Temple's inequality for a lattice exciton on a triangle with a tail

The bonds ⟨ij⟩ are 1–2, 1–3, 2–3, 3–4. An electron hops with amplitude −t and a hole with −t′. They have energy U on the same site and V on bonded sites. Enclose the lowest eigenvalue E₀ for
  (a) t = 2; t′ = 3; U = −3; V = 0
  (b) t = 2; t′ = 2; U = −4; V = −1

Bounds on energies and overlaps are rounded outwards (lower ones down, upper ones up). Percentages come from the rounded numbers as printed.

(a) Let ψ depend on the particles' sites, in the order named. No off-diagonal element is positive, so by Perron–Frobenius some ground state is nonnegative and has every symmetry. Up to the site permutation (1 2), the amplitudes (with their weights) are ψ₁ on [1,1] (2), ψ₂ on [1,2] (2), ψ₃ on [1,3] (2), ψ₄ on [1,4] (2), ψ₅ on [3,1] (2), ψ₆ on [3,3] (1), ψ₇ on [3,4] (1), ψ₈ on [4,1] (2), ψ₉ on [4,3] (1), ψ₁₀ on [4,4] (1). The weight w counts the configurations that share an amplitude. H is symmetric for the squared norm Σ wψ², and ⟨H⟩ = Σ wψ(Hψ)/Σ wψ². On the amplitudes, H acts as
  (Hψ)₁ = −3ψ₁ − 5ψ₂ − 3ψ₃ − 2ψ₅
  (Hψ)₂ = −5ψ₁ − 3ψ₃ − 2ψ₅
  (Hψ)₃ = −3ψ₁ − 3ψ₂ − 2ψ₃ − 3ψ₄ − 2ψ₆
  (Hψ)₄ = −3ψ₃ − 2ψ₄ − 2ψ₇
  (Hψ)₅ = −2ψ₁ − 2ψ₂ − 3ψ₅ − 3ψ₆ − 2ψ₈
  (Hψ)₆ = −4ψ₃ − 6ψ₅ − 3ψ₆ − 3ψ₇ − 2ψ₉
  (Hψ)₇ = −4ψ₄ − 3ψ₆ − 2ψ₁₀
  (Hψ)₈ = −2ψ₅ − 3ψ₈ − 3ψ₉
  (Hψ)₉ = −2ψ₆ − 6ψ₈ − 3ψ₁₀
  (Hψ)₁₀ = −2ψ₇ − 3ψ₉ − 3ψ₁₀

Delete row and column 6. What is left maps (5, 4, 4, 2, 3, 2, 2, 2, 2) to (−53, −43, −41, −20, −31, −12, −18, −18, −16), so none of its levels is below the smallest entry-by-entry ratio of the second vector to the first (Barta). By interlacing, the second level of these equations is at least β = −43/4. Then ⟨(H − E₀)(H − β)⟩ ≥ 0 gives E₀ ≥ ⟨H⟩ − σ²/(β − ⟨H⟩), for a state of variance σ² with ⟨H⟩ < β (Temple), while E₀ ≤ ⟨H⟩.

ψ = (2, 2, 2, 1, 2, 3, 1, 1, 1, 1) has Hψ = (−26, −20, −25, −10, −25, −34, −15, −10, −15, −8), and
  ⟨ψ|ψ⟩ = 8 + 8 + 8 + 2 + 8 + 9 + 1 + 2 + 1 + 1 = 48
  ⟨ψ|Hψ⟩ = −104 − 80 − 100 − 20 − 100 − 102 − 15 − 20 − 15 − 8 = −564
  ⟨Hψ|Hψ⟩ = 1352 + 800 + 1250 + 200 + 1250 + 1156 + 225 + 200 + 225 + 64 = 6722
So ⟨H⟩ = −564/48 = −47/4 = −11.75 and σ² = 6722/48 − (564/48)² ≈ 1.9792. In terms of the three sums, Temple's bound is (β⟨ψ|Hψ⟩ − ⟨Hψ|Hψ⟩)/(β⟨ψ|ψ⟩ − ⟨ψ|Hψ⟩), so E₀ ≥ [−(43/4)·(−564) − 6722]/[−(43/4)·48 + 564] = −659/48 ≥ −13.7292.

ψ = (7, 6, 7, 3, 7, 10, 4, 3, 4, 2) has Hψ = (−86, −70, −82, −35, −83, −120, −46, −35, −44, −26), and
  ⟨ψ|ψ⟩ = 98 + 72 + 98 + 18 + 98 + 100 + 16 + 18 + 16 + 4 = 538
  ⟨ψ|Hψ⟩ = −1204 − 840 − 1148 − 210 − 1162 − 1200 − 184 − 210 − 176 − 52 = −6386
  ⟨Hψ|Hψ⟩ = 14792 + 9800 + 13448 + 2450 + 13778 + 14400 + 2116 + 2450 + 1936 + 676 = 75846
So ⟨H⟩ = −6386/538 = −3193/269 ≤ −11.8698 and σ² = 75846/538 − (6386/538)² ≈ 0.0834. Then E₀ ≥ [−(43/4)·(−6386) − 75846]/[−(43/4)·538 + 6386] ≥ −11.9444. This state's squared overlap with the ground state is at least (β − ⟨H⟩)/(β − E₀) (Eckart), and so by the lower bound at least 0.937.

Hence −11.9444 ≤ E₀ ≤ −11.8698, a gap of 0.84% of the trial energy's depth below the best unsymmetrized configuration (at −3). Numerically (uncertified) E₀ ≈ −11.8773, so the lower bound has 90% of the slack.

(b) Now
  (Hψ)₁ = −4ψ₁ − 4ψ₂ − 2ψ₃ − 2ψ₅
  (Hψ)₂ = −4ψ₁ − ψ₂ − 2ψ₃ − 2ψ₅
  (Hψ)₃ = −2ψ₁ − 2ψ₂ − 3ψ₃ − 2ψ₄ − 2ψ₆
  (Hψ)₄ = −2ψ₃ − 2ψ₄ − 2ψ₇
  (Hψ)₅ = −2ψ₁ − 2ψ₂ − 3ψ₅ − 2ψ₆ − 2ψ₈
  (Hψ)₆ = −4ψ₃ − 4ψ₅ − 4ψ₆ − 2ψ₇ − 2ψ₉
  (Hψ)₇ = −4ψ₄ − 2ψ₆ − ψ₇ − 2ψ₁₀
  (Hψ)₈ = −2ψ₅ − 2ψ₈ − 2ψ₉
  (Hψ)₉ = −2ψ₆ − 4ψ₈ − ψ₉ − 2ψ₁₀
  (Hψ)₁₀ = −2ψ₇ − 2ψ₉ − 4ψ₁₀

Delete row and column 6. What is left maps (5, 4, 3, 1, 3, 1, 1, 1, 1) to (−48, −36, −29, −10, −29, −7, −10, −7, −8), so β = −10.

ψ = (3, 2, 3, 1, 3, 4, 1, 1, 1, 1) has Hψ = (−32, −26, −29, −10, −29, −44, −15, −10, −15, −8), and
  ⟨ψ|ψ⟩ = 18 + 8 + 18 + 2 + 18 + 16 + 1 + 2 + 1 + 1 = 85
  ⟨ψ|Hψ⟩ = −192 − 104 − 174 − 20 − 174 − 176 − 15 − 20 − 15 − 8 = −898
  ⟨Hψ|Hψ⟩ = 2048 + 1352 + 1682 + 200 + 1682 + 1936 + 225 + 200 + 225 + 64 = 9614
So ⟨H⟩ = −898/85 ≤ −10.5647 and σ² = 9614/85 − (898/85)² ≈ 1.4929. Then E₀ ≥ [−10·(−898) − 9614]/[−10·85 + 898] = −317/24 ≥ −13.2084.

ψ = (10, 8, 9, 3, 9, 14, 5, 3, 5, 3) has Hψ = (−108, −84, −97, −34, −97, −148, −51, −34, −51, −32), and
  ⟨ψ|ψ⟩ = 200 + 128 + 162 + 18 + 162 + 196 + 25 + 18 + 25 + 9 = 943
  ⟨ψ|Hψ⟩ = −2160 − 1344 − 1746 − 204 − 1746 − 2072 − 255 − 204 − 255 − 96 = −10082
  ⟨Hψ|Hψ⟩ = 23328 + 14112 + 18818 + 2312 + 18818 + 21904 + 2601 + 2312 + 2601 + 1024 = 107830
So ⟨H⟩ = −10082/943 ≤ −10.6914 and σ² = 107830/943 − (10082/943)² ≈ 0.0416. Then E₀ ≥ [−10·(−10082) − 107830]/[−10·943 + 10082] = −3505/326 ≥ −10.7516. This state's squared overlap with the ground state is at least 0.919.

Hence −10.7516 ≤ E₀ ≤ −10.6914, a gap of 0.90% of the trial energy's depth below the best unsymmetrized configuration (at −4). Numerically E₀ ≈ −10.6958, so the lower bound has 93% of the slack.